Rydberg blockade on a 15-site fragment of the simple cubic lattice, at detuning Δ = 0

Among 15 atoms, the blockaded pairs are 1–3, 2–3, 2–5, 3–4, 3–6, 4–7, 5–6, 6–7, 6–8, 8–10, 9–10, 9–12, 10–11, 10–13, 11–14, 12–13, 13–14, 13–15. No such pair may be doubly excited. In units of half the Rabi frequency, H = −Σ σˣᵢ − Δk on the allowed configurations, where k counts excited atoms and Δ = 0. Bound the lowest energy E₀.

Bounds, including those on Hψ/ψ, ⟨k⟩ and the cliques' levels, are rounded outwards (lower ones down, upper ones up). Widths come from the printed bounds.

Keeping the blockade only inside the cliques {1,3}, {2,5}, {4,7}, {6,8}, {9,12}, {10}, {11,14}, {13,15} enlarges the space, which can only lower the energy. Each clique is then a superatom whose drive grows as √size, with lowest level −√2 > −1.415 and −√1 = −1, so E₀ ≥ −7×1.415 − 1 = −10.905.

Off-diagonal elements are ≤ 0, so E₀ ≥ min Hψ/ψ for any ψ > 0 (Barta). The N(k) configurations with k excitations leave at most F(k) atoms free to be excited. Take ψ = 0.73ᵏ. Then Hψ/ψ (last column) is lowest for an excited set that leaves the most free:
k | N | such a set | its free atoms | F | −k/0.73 − 0.73F ≥
0 | 1 | {} | {1…15} | 15 | −10.95
1 | 15 | {1} | {2,4…15} | 13 | −10.86
2 | 87 | {1,2} | {4,6…15} | 11 | −10.77
3 | 254 | {1,2,4} | {6,8…15} | 9 | −10.68
4 | 413 | {1,2,4,6} | {9…15} | 7 | −10.59
5 | 382 | {1,2,4,6,15} | {9,10,11,12,14} | 5 | −10.5
6 | 190 | {1,2,4,6,12,15} | {10,11,14} | 3 | −10.41
7 | 41 | {1,2,4,6,10,12,14} | {15} | 1 | −10.32
8 | 1 | {1,2,4,6,10,12,14,15} | {} | 0 | −10.96
So this ψ gives E₀ ≥ −10.96. From above, ψ = 0.7ᵏ weights the rows by N×0.49ᵏ ≈ 1, 7.35, 20.9, 29.9, 23.8, 10.8, 2.63, 0.278, 0.00332. The unrounded weights give ⟨k⟩ ≥ 3.163, so E₀ ≤ −(2/0.7)⟨k⟩ ≤ −9.03.

Now let ψ be any function of k. Barta gives E₀ ≥ −10.61 if every ratio r(k) = ψ(k+1)/ψ(k) has F(k)r(k) ≤ 10.61 − k/r(k−1). Rounding each down:
  r(0) = 10.61/15 → 0.7073
  r(1) = (10.61 − 1/0.7073)/13 → 0.7073
  r(2) = (10.61 − 2/0.7073)/11 → 0.7074
  r(3) = (10.61 − 3/0.7074)/9 → 0.7076
  r(4) = (10.61 − 4/0.7076)/7 → 0.7081
  r(5) = (10.61 − 5/0.7081)/5 → 0.7097
  r(6) = (10.61 − 6/0.7097)/3 → 0.7185
  r(7) = (10.61 − 7/0.7185)/1 → 0.8674
and finally 10.61 − 8/0.8674 ≈ 1.4 ≥ 0. This is a tridiagonal eigenproblem with squared off-diagonals (k+1)F(k) = 15, 26, 33, 36, 35, 30, 21, 8. Rayleigh's upper bound replaces F(k) by its mean (k+1)N(k+1)/N(k), giving 15, 2²×87/15 ≈ 23.2, 3²×254/87 ≈ 26.3, 4²×413/254 ≈ 26.0, 5²×382/413 ≈ 23.1, 6²×190/382 ≈ 17.9, 7²×41/190 ≈ 10.6, 8²×1/41 ≈ 1.56.

Or each excited atom brings its own factor:
atoms | neighbours | factor | true occupation ≈
1, 15 | 1: {3} | 0.75 | 0.42
2, 4, 12, 14 | 2: {3,5} | 0.75 | 0.25
5, 7, 9, 11 | 5: {2,6} | 0.66 | 0.21
8 | 8: {6,10} | 0.66 | 0.30
3, 13 | 3: {1,2,4,6} | 0.66 | 0.06
6, 10 | 6: {3,5,7,8} | 0.75 | 0.09
Of the 1384 configurations, none is worse than the first of these three:
  {1,2,4,6,10,12,14,15} excited, none free: −8/0.75 ≥ −10.667
  none excited, all free: −8×0.75 − 7×0.66 ≥ −10.620
  {3,5,7,8,9,11,13} excited, none free: −7/0.66 ≥ −10.607
So E₀ ≥ −10.667, against −10.96 with one factor.

Barta's and Rayleigh's bounds, each optimized separately, with parameters counted after symmetry and widths relative to the 9.2734 that driving provably gains:
  ψ(k), from the two tridiagonal eigenvalues (8 parameters): [−10.6075, −9.0532], 17%
  a factor per excited atom (6 parameters): [−10.6302, −9.2348], 15%
  × a function of k (13 parameters, 0.1 s): [−10.2884, −9.2376], 11%
  × a factor per free atom (18 parameters, 0.2 s): [−9.4836, −9.2701], 2.3%
  × second-neighbour pair factors (24 parameters, 0.1 s): [−9.3989, −9.2712], 1.4%
  eigenvector (all 1384 configurations): [−9.2735, −9.2734]

Eigenvectors also give E₀ ≥ −8.4931 at Δ = −0.25 and −10.1447 at 0.25. By concavity in Δ, the ground state's ⟨k⟩ lies between 4(9.2734 − 8.4931) = 3.1212 and 4(10.1447 − 9.2734) = 3.4852.